Free energy of the two-species Widom–Rowlinson gas on a three-dimensional net with coordination 5

The infinite net has sites A, B, C and D in each cell (x,y,z). The bonds are A–B, A–C, A–C(0,0,−1), A–D(1,0,0), A–D(1,0,−1), B–C(0,1,0), B–C(0,1,−1), B–D, B–D(0,0,−1), C–D and their translates, where a bare letter means cell 0. Each site is empty (0, with n = 0) or holds a particle a or b (n = 1). cᵢⱼ is 1 for two particles of different species and otherwise 0. The Boltzmann weight has a factor (1 − cᵢⱼ) for each bond and (1/2)^nᵢ for each site. Z sums these weights on a box of N sites with free boundaries. Bound p = lim (ln Z)/N, which is −βf per site.

Bounds are rounded outwards (lower ones down, upper ones up), and the gaps between them come from the printed numbers.

Give the states 0, a, b independent probabilities (2/3, 1/3, 0) on every site, which breaks no exclusion. By Gibbs–Bogoliubov, p is at least any state's entropy plus its mean log weight, here 0.6365 + (1/3) ln(1/2), so p ≥ 0.4054.

Order the sites by z, then y, then x, then letter, and write the weight as a product of one factor W per site, which depends on that site and on a few earlier ones, its shield. Summing over the last site turns its W into a number R(shield), and so on backwards, so each site multiplies Z by between min R and max R. Moving a positive factor from some sites in one W to their translates in another leaves p unchanged, and can make R more even. Each site is numbered 0, and its shield 1, 2, … is the first k of its list, but always includes those before the semicolon, with which it interacts.
A: D(1,0,−1), C(0,0,−1); B(0,−1,0), C(0,1,−1), D(0,0,−1), A(−1,0,0), D(0,−1,0), C(1,1,−1), B(1,−1,0)
B: A, C(0,1,−1), D(0,0,−1); A(−1,0,0), D(1,1,−1), C(−1,0,0), B(0,−1,0), D(0,1,−1), C(0,2,−1)
C: A, B(0,−1,0); D(0,−1,0), B, A(−1,0,0), C(−1,0,0), D(1,−1,0), C(0,−1,0), B(1,−1,0)
D: C, B, A(−1,0,0); C(−1,0,0), D(−1,0,0), D(1,1,−1), D(−1,−1,0), B(−1,0,0), A
Shield states are listed up to permuting the species. States that break an exclusion within the shield cannot occur, and are left out.

With nothing moved, only the sites that interact with site 0 matter.
A: W = (1 − c₀₁)(1 − c₀₂) · (1/2)^n₀, so R(00) = 1 + 2×1/2 = 2, R(0a) = R(a0) = R(aa) = 1 + 1/2 = 3/2, R(ab) = 1.
B: W = (1 − c₀₁)(1 − c₀₂)(1 − c₀₃) · (1/2)^n₀, so R(000) = 1 + 2×1/2 = 2, R(0ab) = R(a0b) = R(aab) = R(ab0) = R(aba) = R(abb) = 1, and otherwise R = 3/2.
C: W = (1 − c₀₁)(1 − c₀₂) · (1/2)^n₀, so R(00) = 1 + 2×1/2 = 2, R(0a) = R(a0) = R(aa) = 1 + 1/2 = 3/2, R(ab) = 1.
D: W = (1 − c₀₁)(1 − c₀₂)(1 − c₀₃) · (1/2)^n₀, so R(000) = 1 + 2×1/2 = 2, R(0ab) = R(a0b) = R(aab) = R(ab0) = R(aba) = R(abb) = 1, and otherwise R = 3/2.
Hence 1 × 1 × 1 × 1 ≤ e^(4p) ≤ 2 × 2 × 2 × 2, and 0.000 ≤ p ≤ 0.694.

At k = 2, move factors from 1 of A to 0 of D; 1 of B to 0 of A; 3 of B to 0 of D; 2 of C to 0 of B; 2 of D to 0 of B and 1 of D to 0 of C.
A: W = (1 − c₀₁)(1 − c₀₂) · (1/2)^n₀ · (3/2)^n₁ · (7/8)^n₀, so R(00) = 1 + 2×7/16 = 15/8, R(0a) = 1 + 7/16 = 23/16, R(a0) = R(aa) = 3/2 + 21/32 = 69/32, R(ab) = 3/2.
B: W = (1 − c₀₁)(1 − c₀₂)(1 − c₀₃) · (1/2)^n₀ · (8/7)^(−n₀ + n₁ + n₃) · (2/3)^n₀, so R(000) = 1 + 2×7/24 = 19/12, R(0a0) = 1 + 7/24 = 31/24, R(0ab) = R(ab0) = 8/7, R(a0a) = R(aaa) = 64/49 + 8/21 = 248/147, R(a0b) = R(aab) = R(aba) = R(abb) = 64/49, and otherwise R = 31/21.
C: W = (1 − c₀₁)(1 − c₀₂) · (1/2)^n₀ · (3/2)^n₂ · (7/8)^n₀, so R(00) = 1 + 2×7/16 = 15/8, R(0a) = R(aa) = 3/2 + 21/32 = 69/32, R(a0) = 1 + 7/16 = 23/16, R(ab) = 3/2.
D: W = (1 − c₀₁)(1 − c₀₂)(1 − c₀₃) · (1/2)^n₀ · (2/3)^n₀ · (7/8)^(n₀ − n₁ − n₂), so R(000) = 1 + 2×7/24 = 19/12, R(00a) = 1 + 7/24 = 31/24, R(0ab) = R(a0b) = 8/7, R(aa0) = R(aaa) = 64/49 + 8/21 = 248/147, R(aab) = R(ab0) = R(aba) = R(abb) = 64/49, and otherwise R = 31/21.
Hence 23/16 × 8/7 × 23/16 × 8/7 ≤ e^(4p) ≤ 69/32 × 248/147 × 69/32 × 248/147, and 0.248 ≤ p ≤ 0.646.

At k = 4, move factors from 1 of A to 0 of D; 1 of C to 0 of A; 2 of C to 0 of B; 3 of D to 0 of A; 2 of D to 0 of B; 1,2 of C to 0,3 of A and 2,3 of D to 0,4 of B.
A: With the exclusion already obeyed on 2–3, W = (1 − c₀₁)(1 − c₀₂) · (1/2)^n₀ · (4/3)^(−2n₀ + n₀n₃ + n₁) · (2/3)^c₀₃. The 32 sums run from R(0a00) = 1 + 9/32 = 41/32 to R(a0a0) = 4/3 + 1/2 = 11/6.
B: With the exclusion already obeyed on 3–4, W = (1 − c₀₁)(1 − c₀₂)(1 − c₀₃) · (1/2)^n₀ · (3/4)^(2n₀ − n₀n₄). The 32 sums run from R(0ab0) = 1 to R(000a) = 1 + 2×3/8 = 7/4.
C: With the exclusion already obeyed on 2–3 and 1–4, W = (1 − c₀₁)(1 − c₀₂) · (1/2)^n₀ · (4/3)^(n₁ − n₁n₂ + n₂) · (3/2)^c₁₂, and R = 1 + 2×1/2 = 2 always.
D: With the exclusion already obeyed on 3–4, W = (1 − c₀₁)(1 − c₀₂)(1 − c₀₃) · (1/2)^n₀ · (3/4)^(n₀ − n₂ + n₂n₃ − n₃), so R(0000) = R(000a) = 1 + 2×3/8 = 7/4, R(0ab0) = R(0abb) = R(a0b0) = R(a0bb) = R(aab0) = R(aabb) = R(ab00) = R(ab0a) = R(ab0b) = R(aba0) = R(abaa) = R(abb0) = R(abbb) = 4/3, R(a000) = R(a00a) = R(a00b) = 1 + 3/8 = 11/8, and otherwise R = 11/6.
Hence 41/32 × 1 × 2 × 4/3 ≤ e^(4p) ≤ 11/6 × 7/4 × 2 × 11/6, and 0.307 ≤ p ≤ 0.617.

Next, arbitrary moved factors are optimized for each side separately, the lower one by a local search. The upper bound is then the Markov entropy decomposition, which replaces the entropy per site by that of a site given its shield. Gaps are relative to Δ ≈ 0.485, the midpoint of the best bounds.
k | shield states | p ≥ | p ≤ | gap/Δ | time
2 | 38 | 0.451 | 0.578 | 26% | 0.2 s
3 | 50 | 0.455 | 0.543 | 18% | 0.3 s
4 | 121 | 0.459 | 0.518 | 12% | 0.4 s
5 | 323 | 0.466 | 0.496 | 6.2% | 0.6 s
6 | 817 | 0.471 | 0.494 | 4.7% | 1 s
7 | 2,339 | 0.475 | 0.493 | 3.7% | 4 s
8 | 5,612 | 0.477 | 0.491 | 2.9% | 11 s
9 | 14,424 | 0.479 | 0.490 | 2.3% | 9 s

The Bethe approximation, 0.4807, is not excluded by the bounds. At k = 5, the upper bound is 0.694 with nothing moved, 0.578 with one-site factors, 0.501 with pairs and 0.496 with triples, as with all factors.

The local distribution that attains the k = 9 upper bound has, uncertified, ⟨nᵢ⟩ = 0.309, against 0.333 in the product state. With the weight (1/2)^(nᵢ) changed to w^(nᵢ), w = 3/8 gives p ≤ 0.407 and w = 2/3 gives p ≤ 0.586. As p is convex in ln w, with slope ⟨nᵢ⟩, chords to p ≥ 0.479 prove 0.25 ≤ ⟨nᵢ⟩ ≤ 0.38, averaged over sites. For the entropy s = p − ⟨nᵢ⟩ ln(1/2) that means 0.65 ≤ s ≤ 0.76, out of ln 3 = 1.099.